The quadrupole moment Θ_xx of 2,2′-bithiophene from density matrices under an energy cap

2,2′-Bithiophene, C₈H₆S₂, has the SMILES c1csc(-c2cccs2)c1, whose order numbers its heavy atoms. It is held planar, with these (y, z) in Å and their images under (y, z) → (−y, −z): C1 (0.79, 2.93), C2 (−0.57, 3.13), S3 (−1.41, 1.66), C4 (0.02, 0.72), C6 (−1.13, −1.55). Hydrogens lie on the outer bisectors, with C–H = 1.09 Å. Ĥ is the Coulomb Hamiltonian of 8 of its 12 valence π electrons (78 electrons in all are frozen) in 8 orbitals: π₃² π₄² π₅² π₆² of Hartree–Fock (RHF) in 6-31G, and the 4 virtual π combinations closest to the STO-3G space. Its rounded integrals define a finite-basis problem, not the continuum one. Energies are in mEh, with totals counted from E(RHF) = −1101.212 Eh. The Fock levels are π₃ −384 (20% each on C2 and C8), π₄ −358 (26% each on S3 and S9), π₅ −350 (26% each on S3 and S9), π₆ −281 (18% each on C2 and C8), π₇ 145, π₈ 255 (18% each on C2 and C8), π₉ 324 (22% each on C1 and C7) and π₁₀ 384 (20% each on C4 and C5). Percentages are uncertified weights of orbitals on atoms and, below, of vectors in excitations i → a of the RHF determinant (only the largest are listed).

ψ is the lowest of 900 ¹Ag states (in C₂h), and A is the quadrupole moment Θ_xx, ½Σq(3x² − r²) over all charges q, about the centre of nuclear charge (in ea₀²). Operators are projected on these states. Enclose ⟨A⟩ in ψ by semidefinite programs over the 580 elements of the one- and two-electron density matrices, given the electron number N, the spin S and an upper bound U on the energy. Bounds are rounded outwards. Widths are taken from the printed bounds; other table entries, intermediate steps and diagnostics use unrounded values.

The one-electron matrix of A has the rounded eigenvalues 1.34, 2.86, 5.64, 6.05, 11.75, 13.38, 16.54, 16.73, and the nuclei and frozen electrons add −81.39. Filling the unrounded ones from either end with 4 pairs gives A₋ = −49.7 ≤ A ≤ A₊ = 35.5. Shell by shell, RHF gives −81.390 (nuclei and frozen electrons) + 2×9.377 (π₃) + 2×8.136 (π₄) + 2×8.653 (π₅) + 2×8.778 (π₆) ≈ −11.50. Every state has ⟨O†O⟩ ≥ 0 for O ~ aa (D), a†a† (Q) and a†a (G), and ⟨O†O + OO†⟩ ≥ 0 for aaa (T1) and a†aa (T2). For O ~ a†a that keep its spin and spatial symmetry, the eigenstate ψ also obeys 12 Brillouin equations ⟨[Ĥ, O]⟩ = 0 (B) and, being the lowest, stability, ⟨[O†, [Ĥ, O]]⟩ ≥ 0 (St). So ⟨A⟩ lies between the extremes of A over all density matrices that pass these tests and have ⟨Ĥ⟩ ≤ U; no gap is needed. With U = −60.15, from full CI, verified dual solutions give these intervals, whose widths are in units of 0.147, the distance from RHF's −11.502 to the uncertified true −11.355:
conditions | largest block | seconds | energy ≥ | ⟨A⟩ | width
D and occupations ≤ 2 | 20 | 0.71 | −1921 | [−49.5, 35.5] | 580
DQ | 20 | 0.89 | −841 | [−22.6, 5.1] | 190
DQG | 32 | 2.4 | −68.2 | [−13.8, −8.8] | 34
DQG + B | 32 | 2.1 | −68.2 | [−12.1, −10.5] | 11
DQG + T1 + T2 | 256 | 84 | −60.36 | [−11.75, −10.96] | 5.4
DQG + T1 + T2 + B | 256 | 67 | −60.36 | [−11.45, −11.25] | 1.4

B removes 68% of the DQG width. It cannot raise the energy bound, since the relaxed set is closed under orbital rotations. T1 and T2 take the distance from that bound to U from 8.05 to 0.21, for which a square-root law predicts a width of 5×√(0.21/8.05) ≈ 0.81; it is 0.79. Keeping occupations between 0 and 2, DQG + B gives [−12.6, −9.9] without D, [−12.3, −10.1] without Q and [−18.4, 3.0] without G.

On states of this N and S, with the squares O†O sorted by O's spin, the DQG certificates read, with rounded multipliers, A + 13.8 ⪰ 0.152(U − Ĥ) + squares, whose mean in ψ includes 51% from singlet G, 24% from triplet G and 14% from singlet D; and −8.8 − A ⪰ 0.156(U − Ĥ) + squares, whose mean in ψ includes 50% from singlet G, 26% from triplet G and 12% from singlet D. DQG's extreme one-electron density matrices (uncertified) differ most in:
element | of A | at the minimum | in ψ | at the maximum
π₃–π₇ | 4.61 | −0.118 | 0.003 | 0.081
π₆–π₈ | 3.84 | −0.070 | −0.002 | 0.098
π₅–π₉ | 2.87 | −0.054 | 0.001 | 0.064
π₄–π₈ | 1.93 | −0.033 | 0.002 | 0.053
The minimum has |⟨[Ĥ, O]⟩| = 120 for the rotation of π₃ into π₇, and a violated doublet T2 condition, led by a†(π₈) a(π₁₀) a(π₆). The maximum has |⟨[Ĥ, O]⟩| = 110 for the rotation of π₃ into π₇, and a violated doublet T2 condition, led by a†(π₇) a(π₉) a(π₆).

Looser caps give these intervals, beside the extremes over genuine states under the same cap:
cap U | all ¹Ag states (uncertified) | DQG | DQG + B | DQG + B + St
none | – | [−49.7, 35.5] | [−36.3, 24.2] | [−26.0, 10.4]
0 (RHF) | [−18.0, −4.4] | [−18.5, −3.9] | [−13.7, −8.4] | [−13.7, −8.4]
−56.8 (CISD) | [−12.9, −9.8] | [−14.3, −8.3] | [−12.3, −10.3] | [−12.3, −10.3]
−60.15 (full CI) | [−11.41, −11.30] | [−13.8, −8.8] | [−12.1, −10.5] | [−12.1, −10.5]

Under the RHF and CISD caps, DQG + B gives a narrower interval than perfect knowledge of which density matrices belong to states would. With no cap, B and St leave 43% of DQG's interval, and B alone 71%. The RHF value, −11.502, is first excluded by DQG + T1 + T2 + B, and that proves that correlation in this space raises ⟨A⟩ by 0.05 to 0.26 ea₀². ⟨A⟩ is negative, as DQG is the first to prove.